Weighted Anderson clusters for the spin-(2, ½, ½) Heisenberg period-three chain

Each cell n ∈ ℤ has spins aₙ, bₙ and cₙ of lengths 2, ½ and ½ (ħ = 1), and

H = Σₙ [−aₙ·bₙ + 2 bₙ·cₙ + cₙ·aₙ₊₁].

Bound the ground-state energy per cell, e, by sharing each coupling among its copies in a finite cluster, equally and then optimally.

Gaps and percentage ranges come from the printed, rounded bounds, and the ranges are rounded outwards (lower ends down, upper ends up).

If the translates of K add up to H, then e is at least K's lowest level. All bounds are verified and rounded outwards. On the consecutive sites a₁, b₁, c₁, a₂ (written a₁…a₂), equal shares give

K = −a₁·b₁ + 2 b₁·c₁ + c₁·a₂.

For total spin 4, with a₁ + b₁ and a₁ + b₁ + c₁ of lengths (3/2, 2), (5/2, 2) or (5/2, 3), the matrix is [[11/5, 2√6/5, 0], [2√6/5, −71/30, 5√2/6], [0, 5√2/6, −1/3]]. The lowest sectors of K begin at −2.253 for total spin 1 (4 multiplets), −2.528 for 2 (4), −2.798 for 3 (4) and −3.059 for 4 (3). The lowest is a root of 2λ³ + λ² − 15λ + 2. So e ≥ −3.059.

On c₁…a₃, equal shares give

K = −a₂·b₂ + 2 b₂·c₂ + (1/2) (c₁·a₂ + c₂·a₃).

The lowest sectors of K begin at −2.515 for total spin ½ (6 multiplets), −2.724 for 3/2 (8), −2.942 for 5/2 (8) and −3.1561 for 7/2 (7). So e ≥ −3.157.

The lowest multiplet has ⟨c₁·a₂⟩ = −1.47 and ⟨c₂·a₃⟩ = −1.11. To first order, moving part of a positive coupling to a copy with a higher mean raises the level. Optimizing and rounding gives

K = −a₂·b₂ + 2 b₂·c₂ + 0.02 c₁·a₂ + 0.98 c₂·a₃.

The lowest sectors of K begin at −2.524 for total spin 3/2, −2.795 for 5/2, −3.058 for 7/2 and −3.012 for 9/2. So e ≥ −3.058.

Matrix-product states of bond dimension χ give e ≤ −3.023 (χ = 2), −3.0331 (χ = 4) and −3.0332 (χ = 8 to 48). For 9 of the 19 clusters tried, picked by their results, the table has the lower bound with equal shares, that level's total spin, and the bound with optimized shares. A gap is the distance to −3.0332 as a fraction of |e| ≈ 3.0332.

cluster | spins | states | equal shares | total spin | gap | optimized | gap | time
a₁…a₂ | 4 | 100 | −3.059 | 4 | 0.85% | −3.059 | 0.85% | 0.01 s
c₁…a₃ | 5 | 200 | −3.157 | 7/2 | 4.1% | −3.058 | 0.82% | 0.04 s
b₁…a₃ | 6 | 400 | −3.082 | 4 | 1.6% | −3.047 | 0.45% | 0.03 s
b₁…b₃ | 7 | 800 | −3.098 | 9/2 | 2.1% | −3.047 | 0.45% | 0.07 s
c₁…c₃ | 7 | 800 | −3.246 | 7/2 | 7.0% | −3.058 | 0.82% | 0.07 s
a₁…a₃ | 7 | 2000 | −3.046 | 6 | 0.42% | −3.044 | 0.36% | 0.08 s
c₁…a₄ | 8 | 4000 | −3.107 | 11/2 | 2.4% | −3.0432 | 0.33% | 0.3 s
b₁…a₄ | 9 | 8000 | −3.061 | 6 | 0.92% | −3.0395 | 0.21% | 0.6 s
b₁…b₄ | 10 | 16000 | −3.077 | 13/2 | 1.4% | −3.0395 | 0.21% | 1 s

So −3.0395 ≤ e ≤ −3.0332. The lower bound comes from the row b₁…a₄, whose shares are listed below. The cluster c₁…c₃, which cuts b₁·c₁ on the left and c₃·a₄ on the right, leaves an optimized gap of 0.0248, which is 2.3 times the 0.0108 of a₁…a₃, which cuts c₀·a₁ on the left and a₃·b₃ on the right. On c₁…a₄ optimizing gains 0.0638. With the rest kept equal, reweighting aₙ·bₙ alone recovers 0.3% of the unrounded gain; bₙ·cₙ alone, 0.2%; cₙ·aₙ₊₁ alone, 97% (separate gains need not add up).

On b₁…a₄, the rounded shares below, listed from left to right, prove e ≥ −3.0395. At the optimum, some state of the lowest level gives all copies of a term one mean. The means are uncertified.

term | copies' means at equal shares | new shares | common mean at the optimum | trial state
aₙ·bₙ | 0.94, 0.94 | −0.48, −0.52 | 0.917 | 0.910
bₙ·cₙ | −0.52, −0.39, −0.38 | 0.16, 1.02, 0.82 | −0.412 | −0.413
cₙ·aₙ₊₁ | −1.13, −1.32, −1.35 | 0.14, 0.52, 0.34 | −1.298 | −1.297

The classical energy is −2.5, so fluctuations deepen it by 21.3 to 21.6%. Linear spin-wave theory gives −2.9964, above [−3.0395, −3.0332].

With coupling J on cₙ·aₙ₊₁, the cluster c₁…a₃ has these rounded best shares. The upper bounds use χ ≤ 16.

J | equal-share bound | shares of cₙ·aₙ₊₁ | e ≥ | e ≤
0.25 | −2.258 | 0, 0.25 | −2.1815 | −2.1776
0.5 | −2.539 | 0, 0.5 | −2.438 | −2.427
1.5 | −3.820 | 0, 1.5 | −3.744 | −3.705
2 | −4.510 | 0.25, 1.75 | −4.445 | −4.406